Young-diagram inequalities for the SU(3) Lieb ladder

For each n ∈ ℤ, the sites aₙ, bₙ, cₙ, dₙ and fₙ have three states (colours), P swaps two sites, and

H = Σₙ [2 [P(aₙ, dₙ) + P(dₙ, aₙ₊₁) + P(cₙ, fₙ) + P(fₙ, cₙ₊₁)] + P(aₙ, bₙ) + P(bₙ, cₙ)].

Bound the ground-state energy per cell, e, in exact rationals.

Bounds and percentage ranges are rounded outwards (lower ends down, upper ends up). The gap and percentages come from the printed bounds.

Averaged over n, let x = ⟨P(aₙ, dₙ) + P(cₙ, fₙ) + P(dₙ, aₙ₊₁) + P(fₙ, cₙ₊₁)⟩/4 and y = ⟨P(aₙ, bₙ) + P(bₙ, cₙ)⟩/2, so that e = 8x + 2y. A block here is two groups of sites, with one coupling inside each and one between them. The sum P(A) of all swaps in a group equals Σ(column − row) over the boxes of its Young diagram, which has at most three rows and is written by row lengths. The swaps across are P(A; B) = P(A ∪ B) − P(A) − P(B), and α⊗β → γ gives the diagrams of A, B and A ∪ B. A block's lowest level, averaged over its images under the lattice's symmetries, is a linear inequality on the means, and a linear program combines these.

Single bonds give x ≥ −1 and y ≥ −1, so e ≥ −8 − 2 = −10. Such blocks of three gain nothing in x and y alone.

Blocks of four sites:
- P(d₁, b₂, d₂; a₂) is least for [21]⊗[1] → [211], at −2 − 0 = −2, so 2x + y ≥ −2 (the last optimum had −3).
Then e = 4x + 2(2x + y) ≥ −4 − 4 = −8. An optimal point is x = −1, y = 0. Such blocks of five or six gain nothing in x and y alone.

All two-group blocks of up to six among seven consecutive sites (ordered a₁, b₁, c₁, d₁, f₁, a₂, …), with 13 unknowns, stay at −8.

From above, take products of antisymmetrized blocks. A swap is −1 inside one, and between blocks its mean is the chance of equal colours. Periods of 1 and 2 cells were searched.
- Single sites, repeated every cell: give colour 1 to a₁, c₁ and colour 2 to b₁, d₁, f₁. Then x = 0 and y = 0, so e ≤ 0.
- Pairs, repeated every two cells: antisymmetrize c₁f₁ in colours {1, 2}, d₁a₂ in colours {1, 3}, c₂f₂ in colours {1, 3} and d₂a₃ in colours {1, 2}; give colour 2 to b₂ and colour 3 to b₁. Then x = (−4×1 + 4×1/4)/8 = −3/8 and y = 0, so e ≤ −3.
- Up to three sites, repeated every two cells: antisymmetrize b₁c₁f₁ in a singlet, d₁a₂ in colours {1, 2}, b₂c₂f₂ in a singlet and d₂a₃ in colours {1, 3}. Then x = (−4×1 + 2×1/4 + 2×1/3)/8 = −17/48 and y = (2×1/3 − 2×1)/4 = −1/3, so e ≤ −7/2 = −3.5.

Numerically, weighted clusters of 9 sites certify e ≥ −6.478 (0.2 s for the best cluster tried), and a matrix-product state of bond dimension 32 certifies e ≤ −5.440 (6 s). The gap between the rational bounds −8 and −7/2 is 4.50, about 51% of the best upper bound's depth below the infinite-temperature energy of 10/3. By the numerical bounds, the rational lower bound's own error is 33 to 57% of that gap.

The matrix-product state has x = −0.580 and y = −0.400 (uncertified). Its excess over −8, which includes its own error, is the sum of each inequality's slack times its multiplier:

inequality | slack | multiplier | product
x ≥ −1 | 0.420 | 4 | 1.680
2x + y ≥ −2 | 0.440 | 2 | 0.880

These products, from the rounded means, add up to 2.560.

With coupling J on the y bonds, e = 8x + 2Jy. The inequalities above give:

J | optimal x, y | e ≥
0 to 2 | −1, 0 | −8
2 to 8 | −1/2, −1 | −4 − 2J